Concavity in a coupling for the Bose–Hubbard model on a square

The bonds ⟨ij⟩ are 1–2, 1–4, 2–3, 3–4. N bosons have H = −Σ t(bᵢ†bⱼ + bⱼ†bᵢ) + Σ U nᵢ(nᵢ − 1)/2. Bound the lowest eigenvalue E(U) over the whole range given, and at its midpoint the ground-state mean O of dH/dU, which is Σ nᵢ(nᵢ − 1)/2.
  (a) N = 4; t = 3; 0 ≤ U ≤ 4
  (b) N = 4; t = 1; 1 ≤ U ≤ 7

Bounds are rounded outwards (lower ones down, upper ones up). Percentages come from the rounded numbers as printed.

(a) Use the symmetric wavefunction ψ of the N positions, labelled by the sites' occupations. A hop from a site with n bosons then carries a factor n. No off-diagonal element is positive, so by Perron–Frobenius some ground state is nonnegative and has every symmetry. Up to the site permutations (1 2 3 4) and (1 3), the amplitudes (with their weights) are ψ₁ on 4000 (4), ψ₂ on 3100 (32), ψ₃ on 3010 (16), ψ₄ on 2200 (24), ψ₅ on 2110 (96), ψ₆ on 2101 (48), ψ₇ on 2020 (12), ψ₈ on 1111 (24). The weight w counts the configurations that share an amplitude, times N!/Π nᵢ!. H is symmetric for the squared norm Σ wψ², and ⟨H⟩ = Σ wψ(Hψ)/Σ wψ². On the amplitudes, H acts as
  (Hψ)₁ = 6Uψ₁ − 24ψ₂
  (Hψ)₂ = −3ψ₁ + 3Uψ₂ − 3ψ₃ − 9ψ₄ − 9ψ₆
  (Hψ)₃ = −6ψ₂ + 3Uψ₃ − 18ψ₅
  (Hψ)₄ = −12ψ₂ + 2Uψ₄ − 12ψ₅
  (Hψ)₅ = −3ψ₃ − 3ψ₄ + Uψ₅ − 9ψ₆ − 3ψ₇ − 6ψ₈
  (Hψ)₆ = −6ψ₂ − 18ψ₅ + Uψ₆
  (Hψ)₇ = −24ψ₅ + 2Uψ₇
  (Hψ)₈ = −24ψ₅

For any positive ψ, the lowest level is a weighted average of the entry-by-entry ratios Hψ/ψ, as the overlap of ψ with that nonnegative ground state shows. So the least ratio is a lower bound (Barta). Barta's bound at the two ends:
  at U = 0, ψ = (1, 1, 1, 1, 1, 1, 1, 1) gives Hψ = (−24, −24, −24, −24, −24, −24, −24, −24) and E ≥ −24
  at U = 4, ψ = (16, 27, 32, 33, 46, 43, 41, 59) gives Hψ = (−264, −504, −606, −612, −875, −818, −776, −1104) and E ≥ −818/43 ≥ −19.03
A minimum of linear functions is concave, so in between E lies above the chord through these bounds: E ≥ −24 + 1.2425U.

The trial state (7, 10, 11, 11, 13, 13, 13, 15) gives
  E ≤ [−6720 − 86400 − 51744 − 72864 − 389376 − 183456 − 48672 − 112320 + (1176 + 9600 + 5808 + 5808 + 16224 + 8112 + 4056)U]/(196 + 3200 + 1936 + 2904 + 16224 + 8112 + 2028 + 5400) = (−951552 + 50784U)/40000,
so −21.515 ≤ E(2) ≤ −21.24. The midpoint's ground state is a trial state at both ends, so E(midpoint ± s) ≤ E(midpoint) ± sO. Thus (−19.03 + 21.24)/2 ≤ O ≤ (−21.24 + 24)/2, or 1.105 ≤ O ≤ 1.380. Numerically (uncertified) E(2) ≈ −21.260 and O ≈ 1.260, so the range is 22% of |O|.

(b) Now
  (Hψ)₁ = 6Uψ₁ − 8ψ₂
  (Hψ)₂ = −ψ₁ + 3Uψ₂ − ψ₃ − 3ψ₄ − 3ψ₆
  (Hψ)₃ = −2ψ₂ + 3Uψ₃ − 6ψ₅
  (Hψ)₄ = −4ψ₂ + 2Uψ₄ − 4ψ₅
  (Hψ)₅ = −ψ₃ − ψ₄ + Uψ₅ − 3ψ₆ − ψ₇ − 2ψ₈
  (Hψ)₆ = −2ψ₂ − 6ψ₅ + Uψ₆
  (Hψ)₇ = −8ψ₅ + 2Uψ₇
  (Hψ)₈ = −8ψ₅

Barta's bound at the two ends:
  at U = 1, ψ = (17, 27, 31, 32, 41, 39, 38, 49) gives Hψ = (−114, −180, −207, −208, −275, −261, −252, −328) and E ≥ −275/41 ≥ −6.71
  at U = 7, ψ = (1, 1, 2, 2, 6, 4, 3, 19) gives Hψ = (34, 0, 4, 0, −15, −10, −6, −48) and E ≥ −48/19 ≥ −2.53
The chord gives E ≥ −7.406 + 0.696U, with its left end kept and its slope rounded down.

The trial state (1, 2, 3, 3, 7, 6, 5, 14) gives
  E ≤ [−64 − 1984 − 2208 − 2592 − 38304 − 13248 − 3360 − 18816 + (24 + 384 + 432 + 432 + 4704 + 1728 + 600)U]/(4 + 128 + 144 + 216 + 4704 + 1728 + 300 + 4704) = (−80576 + 8304U)/11928,
so −4.622 ≤ E(4) ≤ −3.97. The ends then give (−2.53 + 3.97)/3 ≤ O ≤ (−3.97 + 6.71)/3, or 0.480 ≤ O ≤ 0.914. Numerically E(4) ≈ −3.977 and O ≈ 0.676, so the range is 64% of |O|.